An electron and a repulsive charge in a hard sphere with an axial octupole and a magnetic field

In atomic units and without spin, H = ½(p + A)² + 1/r + 0.6(2z³ − 3x²z − 3y²z), with A = (−y, x, 0), in the continuum ball r < 2, with ψ = 0 at its wall. Enclose E, the lowest level with L_z = −1. Levels are counted within that sector.

Bounds are rounded outwards (lower ones and floors down, upper ones up). Gaps come from the printed numbers.

Split off U = 0.6(2z³ − 3x²z − 3y²z) + 0.5(x² + y²), which is at least −9.6 in the ball. The rest, including L_z, separates, and local energies bound its first levels:
level | orbital | at least | with U = −9.6
1 | 2p | 2.430 | −7.170
2 | 3d | 3.961 | −5.639
3 | 4f | 5.858 | −3.742
4 | 3p | 7.619 | −1.981
5 | 5g | 8.087 | −1.513
6 | 4d | 10.351 | 0.751
7 | 6h | 10.634 | 1.034
8 | 7i | 13.488 | 3.888
9 | 5f | 13.490 | 3.890
10 | 4p | 15.190 | 5.590
11 | 8k | 16.644 | 7.044

Try f = r(2 − r)Y(1, −1), where Y(ℓ, m) are normalized spherical harmonics with Condon–Shortley signs.
  (2z³ − 3x²z − 3y²z)Y(1, −1) = r³[−(6√5/35)Y(2, −1) + (2√30/21)Y(4, −1)], and ⟨r³⟩ = 7/3.
  (x² + y²)Y(1, −1) = r²[(4/5)Y(1, −1) − (2√14/35)Y(3, −1)], and ⟨r²⟩ = 5/3.
With ⟨½p²⟩ = 21/8 and ⟨1/r⟩ = 7/8, E ≤ 2.625 + 0.875 − 1 + 2/3 ≤ 3.167, and the variance is 3.402. Temple's bound E ≥ ⟨H⟩ − variance/(ρ − ⟨H⟩) needs a floor ρ under level 2 but above ⟨H⟩, and −5.639 is too low.

To raise it, replace U by sU − 9.6(1 − s), so that every level rises with s. A floor ρ for one level then stays valid at larger s. There, each negative root of (H − ρ)v = μ(H − ρ)²v in a basis gives a floor ρ + 1/μ for one of the levels below (Lehmann). With 105 polynomials, and each s chosen beforehand from their Ritz values:
s | floor used | new floors, from level 1 | seconds, given the matrices
0.1 | 7.044 for level 11 | −6.150, −4.628, −2.732, −0.975, −0.491, 1.738, 2.066, 4.827, 4.971, 6.602 | 0.007
0.2 | 6.602 for level 10 | −5.137, −3.619, −1.727, 0.014, 0.544, 2.703, 3.119, 5.765, 6.052 | 0.005
0.4 | 5.765 for level 8 | −3.127, −1.607, 0.266, 1.956, 2.635, 4.607, 5.245 | 0.005
0.45 | 5.245 for level 7 | −2.629, −1.106, 0.760, 2.436, 3.158, 5.081 | 0.005
0.6 | 5.081 for level 6 | −1.140, 0.391, 2.236, 3.872, 4.727 | 0.005
0.65 | 4.727 for level 5 | −0.646, 0.888, 2.725, 4.350 | 0.004
0.8 | 4.350 for level 4 | 0.830, 2.370, 4.185 | 0.005
0.95 | 4.185 for level 3 | 2.296, 3.836 | 0.005
With ρ = 3.836 as the floor for level 2, the single function f gives about 3.1667 − 3.402/0.6693, so E ≥ −2.0. Four orthogonal functions, each normalized, do better:
function | row of H | row of H² | coefficient
r(2 − r)Y(1, −1) | 3.167, 0.697, −0.605, 0.876 | 13.430, 15.983, −6.059, 12.865 | 15
r(2 − r)(r − 5/4)Y(1, −1) | 0.697, 8.933, −0.468, 0.872 | 15.983, 116.007, −9.036, 21.769 | −2
r²(2 − r)Y(2, −1) | −0.605, −0.468, 4.832, −0.253 | −6.059, −9.036, 33.970, −4.012 | 2
r⁴(2 − r)Y(4, −1) | 0.876, 0.872, −0.253, 10.053 | 12.865, 21.769, −4.012, 161.412 | −1
That mixture has ⟨H⟩ ≈ 681.532/234 ≈ 2.913, ⟨H²⟩ ≈ 2250.012/234 ≈ 9.615 and variance 1.13, so 1.6 ≤ E ≤ 3.0.

Lehmann's lower bound is Temple's for the best mixture. Here it and Ritz's upper bound use polynomials in r, x, y and z that vanish at the wall, and Δ ≈ 1.54 is the distance to level 2.
degree | functions | Lehmann from 3.836 | Ritz | gap/Δ | seconds, given the matrices
2 | 1 | −2.0 | 3.2 | 3.4 | 0.004
3 | 3 | 1.4 | 3.0 | 1.0 | 0.004
4 | 6 | 2.16 | 2.88 | 0.47 | 0.004
5 | 10 | 2.46 | 2.81 | 0.23 | 0.004
6 | 15 | 2.737 | 2.787 | 0.032 | 0.004
8 | 28 | 2.770 | 2.784 | 0.0091 | 0.004
10 | 45 | 2.78282 | 2.78323 | 2.7e-4 | 0.005
12 | 66 | 2.783201 | 2.783216 | 9.7e-6 | 0.007
15 | 105 | 2.78321480 | 2.78321491 | 7.1e-8 | 0.009
The first floor, −5.639, is below E itself.

The best function has ⟨2z³ − 3x²z − 3y²z⟩ ≈ −0.816 (f has 0) and ⟨x² + y²⟩ ≈ 1.24 (f has 1.33), and its largest weights are 0.9004 on Y(1, −1), 0.0830 on Y(2, −1), 0.0140 on Y(4, −1), 0.0019 on Y(3, −1) and 6.1e-4 on Y(5, −1) (uncertified).

Scaling the applied fields:
factor | steps in s | level 2's floor before | after | lower | upper
0.1 | 1 | 3.901 | 4.866 | 3.33366 | 3.33367
0.3 | 2 | 1.781 | 4.703 | 3.16001 | 3.16002
0.7 | 6 | −2.459 | 4.466 | 2.89745 | 2.89747
1 | 8 | −5.639 | 3.836 | 2.78321 | 2.78322
At factor 1.3 no bound was found.